Choosing moments to bound the energy of a Möbius ladder with 4 rungs in the Hubbard model

The eight sites have one orbital each, and the 12 bonds are 1–2–…–8, 1–5, 1–8, 2–6, 3–7 and 4–8. The Hamiltonian is H = −t Σ hᵢⱼ + U Σ nᵢ↑nᵢ↓, where hᵢⱼ = Σσ (c†ᵢσ cⱼσ + h.c.) hops along a bond. Here t = 1 and U = 3, so energies are in units of t.

E₀ is the lowest energy of this finite lattice model with four electrons. Which of 10 families of constraints raise a lower bound on it most cheaply?

Bounds are rounded outwards (lower ones down, upper ones up, after a tiny safety margin that can shift even round values). Unless stated otherwise, gaps and percentages come from the printed numbers.

The one-electron levels are −3, −1 (twice), −0.414 (twice), 1 and 2.414 (twice), so four free electrons leave an open shell, with two in the two orbitals at −1, at a total of −8.00. With the interaction, the best determinant found, which breaks spin symmetry with |n↑ − n↓| up to 0.31, gives E₀ ≤ −6.96017, and a Lanczos vector of spin 0 over 784 determinants gives E₀ ≤ −7.24166. Their difference, 0.28149, serves as the correlation energy.

A ground state makes the matrix ⟨A†B⟩ positive semidefinite for A, B in any list of operators, and has ⟨A†(Σnᵢ − 4)⟩ = 0, so the least ⟨H⟩ under these conditions is a lower bound. The first list has 1, cᵢσ, nᵢ, nᵢ↑nᵢ↓, cᵢ↑cᵢ↓, the spins Sᵢ and their adjoints. Averaging over spin rotations and the 16 permutations of the sites that preserve H leaves 26 unknown moments, and the bound is −8.00001, which up to rounding is no better than dropping the interaction.

At site 1 the equations of motion are
  [c₁↑, H] = −c₂↑ − c₅↑ − c₈↑ + 3n₁↓c₁↑,
  [n₁↓c₁↑, H] = 3n₁↓c₁↑ − (n₁↓c₂↑ − S⁻₁c₂↓ + c†₂↓c₁↑c₁↓) − (n₁↓c₅↑ − S⁻₁c₅↓ + c†₅↓c₁↑c₁↓) − (n₁↓c₈↑ − S⁻₁c₈↓ + c†₈↓c₁↑c₁↓).
They suggest some of these 10 candidates, each taken together with adjoints, spin-rotated images and i ↔ j:
- Hubbard operators: nᵢ↓cᵢ↑ on the 8 sites
- bond hops: c†ᵢσ cⱼσ′ on the 12 bonds
- bond pairs: cᵢσ cⱼσ′ on the 12 bonds
- spin-dressed electrons: Sᶻᵢcⱼ↑ + S⁻ᵢcⱼ↓ on the 12 bonds
- pair-dressed holes: c†ⱼ↓cᵢ↑cᵢ↓ on the 12 bonds
- spin-3/2 operators: S⁺ᵢcⱼ↓ on the 12 bonds
- spin twists: Sᵢ×Sⱼ on the 12 bonds
- distant spin dressings: Sᶻᵢcₖ↑ + S⁻ᵢcₖ↓ on the 16 pairs i, k two bonds apart
- distant pair dressings: c†ₖ↓cᵢ↑cᵢ↓ on the 16 pairs i, k two bonds apart
- three-site operators: the spin-½ parts of c†cc, one factor per site, on the 24 connected triples

Each round tries every candidate left. The table gives the share of the remaining gap that it closes, and in brackets the moments that it adds. Of those that close at least 2% and a third of the round's largest share, the best per added moment is kept. A row ends when its family is kept. We stop after six rounds. Figures for sets whose bounds aren't printed use unrounded values.

candidate | round 1 | round 2 | round 3 | round 4 | round 5 | round 6
Hubbard operators | 30% (8)
bond hops | 13% (43) | 3% (41) | 3% (36) | 1% (29) | 14% (2) | 3% (0)
bond pairs | 0% (22) | 0% (20) | 0% (18) | 0% (18) | 19% (2) | 5% (0)
spin-dressed electrons | 0% (34) | 50% (39)
pair-dressed holes | 19% (31) | 12% (38) | 7% (59) | 3% (79) | 22% (81) | 39% (34)
spin-3/2 operators | 0% (31) | 0% (27) | 5% (13) | 3% (0) | 1% (0) | 0% (0)
spin twists | 0% (7) | 0% (7) | 0% (7) | 0% (7) | 0% (7) | 0% (7)
distant spin dressings | 0% (52) | 69% (57) | 80% (81)
distant pair dressings | 3% (48) | 36% (58) | 12% (85) | 10% (104) | 62% (149)
three-site operators | 0% (410) | 36% (460) | 71% (542) | 65% (606)

round | added | moments | largest block | seconds for the kept set | E₀ ≥ | gap/correlation energy
1 | Hubbard operators | 34 | 4 | 0.03 | −7.77340 | 189%
2 | spin-dressed electrons | 73 | 10 | 0.07 | −7.50527 | 94%
3 | distant spin dressings | 154 | 18 | 0.1 | −7.29431 | 19%
4 | three-site operators | 760 | 54 | 9.8 | −7.26020 | 6.6%
5 | distant pair dressings | 909 | 62 | 8.6 | −7.24863 | 2.5%
6 | pair-dressed holes | 943 | 68 | 12 | −7.24593 | 1.5%

The distant spin dressings work together with the Hubbard operators: they raise the bound by under 0.001 in round 1, but by 0.364 in round 2. Once the distant spin dressings are in, the gain from three-site operators falls from 0.188 to 0.03411. Leaving one family out of the final set multiplies its gap by 8.7 (Hubbard operators), 7.1 (spin-dressed electrons), 4.8 (distant spin dressings), 5.4 (three-site operators), 3.4 (distant pair dressings) and 1.63 (pair-dressed holes).

Here are some uncertified moments of the optima found, beside the symmetry-averaged trial state's. Spin correlations are left out where the energy needn't fix them yet.

moment | round 1 | round 2 | round 6 | trial state
⟨n₁↑n₁↓⟩ | 0.008 | 0.014 | 0.021 | 0.021
⟨h₁₂⟩ | 0.495 | 0.502 | 0.484 | 0.483
⟨h₁₅⟩ | 1.000 | 0.957 | 0.968 | 0.971
⟨S₁·S₂⟩ | – | −0.046 | −0.075 | −0.076
⟨S₁·S₅⟩ | – | −0.069 | −0.076 | −0.076

With the multipliers checked in interval arithmetic, the families kept give −7.24593 ≤ E₀ ≤ −7.24166. For other values of U, here is the bracket with the first list and Hubbard operators, and the share of it that one more family closes.

U | −8 | −2 | 1 | 2 | 4 | 8 | 16
E₀ ≤ | −18.541 | −9.728 | −7.675 | −7.431 | −7.091 | −6.719 | −6.407
E₀ ≥ | −19.232 | −10.232 | −7.916 | −7.841 | −7.714 | −7.536 | −7.348
bond hops | 0% | 0% | 2% | 3% | 4% | 5% | 6%
bond pairs | 0% | 0% | 0% | 0% | 0% | 0% | 0%
spin-dressed electrons | 16% | 16% | 52% | 51% | 50% | 47% | 45%
pair-dressed holes | 11% | 8% | 11% | 11% | 11% | 10% | 7%
spin-3/2 operators | 0% | 0% | 0% | 0% | 0% | 0% | 0%
spin twists | 0% | 0% | 0% | 0% | 0% | 0% | 0%
distant spin dressings | 6% | 30% | 74% | 72% | 65% | 53% | 39%
distant pair dressings | 11% | 23% | 45% | 40% | 32% | 21% | 10%
three-site operators | 6% | 14% | 38% | 37% | 36% | 34% | 31%